Bounds on BLiH⁷⁺ (line, R = 1.5 bohr) carried over from other molecules

Two electrons move in the continuum around fixed nuclei: B, H and Li lie on a line in that order, with spacing R, where R = 1.5. In atomic units Ĥ = h₁ + h₂ + 1/r₁₂, with h = −∇²/2 − 5/r_B − 1/r_H − 3/r_Li. Energies omit the nuclear repulsion, 3/1.5 + 5/1.5 + 15/3 ≈ 10.333. The point group is C∞v, of whose rotations about the z axis only multiples of 45° are used to sort the states. How well do certified results for other charges and sizes bound the energy E of its lowest singlet and triplet, with no new integral?

Bounds are rounded outwards (lower ones down, upper ones up), with L/κ and its weighted sum rounded down and the cost of missing charge up. Percentages come from the printed numbers.

Let another molecule have the certified lower bound L, and fit on some of these centres when enlarged κ times. Scaling gives κT − ΣZ/r + 1/r₁₂ ≥ L/κ with its charges Z, where T is the kinetic energy. From a library of solved molecules of comparable charge and size, a linear program picks some, with weights w that use no more repulsion than Ĥ has (Σw ≤ 1), and leave a share t = 1 − Σwκ ≥ 0 of T. If charges totalling z are missing once w is rounded down, they and tT are bounded like a hydrogenic atom, which costs z²/t for singlets and 5z²/(8t) for triplets. Then E is at least Σ wL/κ less that cost. Each row names a molecule, its charges and the centres that it is put on, and κ is the first two centres' distance here over that in the molecule (rounded up if irrational).

singlets of diatomics | L | κ | Z at B | Z at H | Z at Li | L/κ | w
BH⁴⁺ (5, 1) on B, H | −22.698 | 1.5/3 = 0.5 | 5 | 1 | 0 | −45.396 | 0.454
BLi⁶⁺ (5, 3) on B, H | −24.434 | 1.5/2.5 = 0.6 | 5 | 3 | 0 | −40.724 | 0.1
BLi⁶⁺ (5, 3) on Li, H | −24.434 | 1.5/2.5 = 0.6 | 0 | 3 | 5 | −40.724 | 0.059
NH⁶⁺ (7, 1) on Li, H | −45.582 | 1.5/2.5 = 0.6 | 0 | 1 | 7 | −75.970 | 0.068
N₂¹²⁺ (7, 7) on B, Li | −57.682 | 3/1.5 = 2 | 7 | 0 | 7 | −28.841 | 0.318
weighted sum |  | 0.9992 | 4.996 | 0.999 | 2.997 | −41.4223 | 0.999

With z = 0.004 + 0.001 + 0.003 and t = 0.0008, E ≥ −41.4223 − 0.0800 = −41.5023.

singlets of up to three centres | L | κ | Z at B | Z at H | Z at Li | L/κ | w
Be₂H⁷⁺ (4, 1, 4) on B, H, Li | −19.679 | 1.5/1.5 = 1 | 4 | 1 | 4 | −19.679 | 0.5
CHeH⁷⁺ (6, 1, 2) on B, H, Li | −35.076 | 1.5/1.5 = 1 | 6 | 1 | 2 | −35.076 | 0.5
weighted sum |  | 1 | 5 | 1 | 3 | −27.3775 | 1

No charge is missing, so E ≥ −27.3775. From above, the library's best singlet trial function for this shape, that of BHeH⁶⁺ (5, 2, 1) on B, H, Li, with κ = 1, has T ≤ 21.993, 1/r₁₂ ≤ 2.811 and Σ1/r ≥ 9.364 at B, 1.344 at H and 0.669 at Li, so E ≤ 21.993 + (2.811 − 5·9.364 − 1.344 − 3·0.669) ≤ −25.367.

triplets of diatomics | L | κ | Z at B | Z at H | Z at Li | L/κ | w
BH⁴⁺ (5, 1) on B, H | −15.453 | 1.5/3 = 0.5 | 5 | 1 | 0 | −30.906 | 0.454
BLi⁶⁺ (5, 3) on B, H | −19.815 | 1.5/2.5 = 0.6 | 5 | 3 | 0 | −33.025 | 0.1
BLi⁶⁺ (5, 3) on Li, H | −19.815 | 1.5/2.5 = 0.6 | 0 | 3 | 5 | −33.025 | 0.059
NH⁶⁺ (7, 1) on Li, H | −30.191 | 1.5/2.5 = 0.6 | 0 | 1 | 7 | −50.319 | 0.068
N₂¹²⁺ (7, 7) on B, Li | −57.681 | 3/1.5 = 2 | 7 | 0 | 7 | −28.841 | 0.318
weighted sum |  | 0.9992 | 4.996 | 0.999 | 2.997 | −31.8755 | 0.999

With z = 0.004 + 0.001 + 0.003 and t = 0.0008, E ≥ −31.8755 − 0.0500 = −31.9255.

triplets of up to three centres | L | κ | Z at B | Z at H | Z at Li | L/κ | w
Be₂H⁷⁺ (4, 1, 4) on B, H, Li | −19.679 | 1.5/1.5 = 1 | 4 | 1 | 4 | −19.679 | 0.5
CHeH⁷⁺ (6, 1, 2) on B, H, Li | −24.602 | 1.5/1.5 = 1 | 6 | 1 | 2 | −24.602 | 0.5
weighted sum |  | 1 | 5 | 1 | 3 | −22.1405 | 1

No charge is missing, so E ≥ −22.1405. From above, the library's best triplet trial function for this shape, that of BeHeH⁵⁺ (4, 1, 2) on B, H, Li, with κ = 0.75, has T ≤ 9.791, 1/r₁₂ ≤ 0.281 and Σ1/r ≥ 4.280 at B, 1.119 at H and 2.066 at Li, so E ≤ 9.791/0.75² + (0.281 − 5·4.280 − 1.119 − 3·2.066)/0.75 ≤ −20.508.

Solving this system directly shows the losses. In brackets is each bound's distance from the direct upper bound, relative to the ionization energy (the ion's ground energy, from a separate trial function, less this level's upper bound: −14.169 + 25.370 = 11.201 for ¹Σ⁺, −14.169 + 20.698 = 6.529 for ³Σ⁺):

spin | direct enclosure | direct, without electron repulsion | carried lower bounds | carried upper bound
singlet | [−25.3708028, −25.3707876] | −28.350 (27%) | −41.5023 (144%), −27.3775 (18%) | −25.367 (0.034%)
triplet | [−20.6982220, −20.6981652] | −21.050 (5.4%) | −31.9255 (172%), −22.1405 (22%) | −20.508 (2.9%)

The carried bounds alone put the triplet at least 3.2265 above the singlet.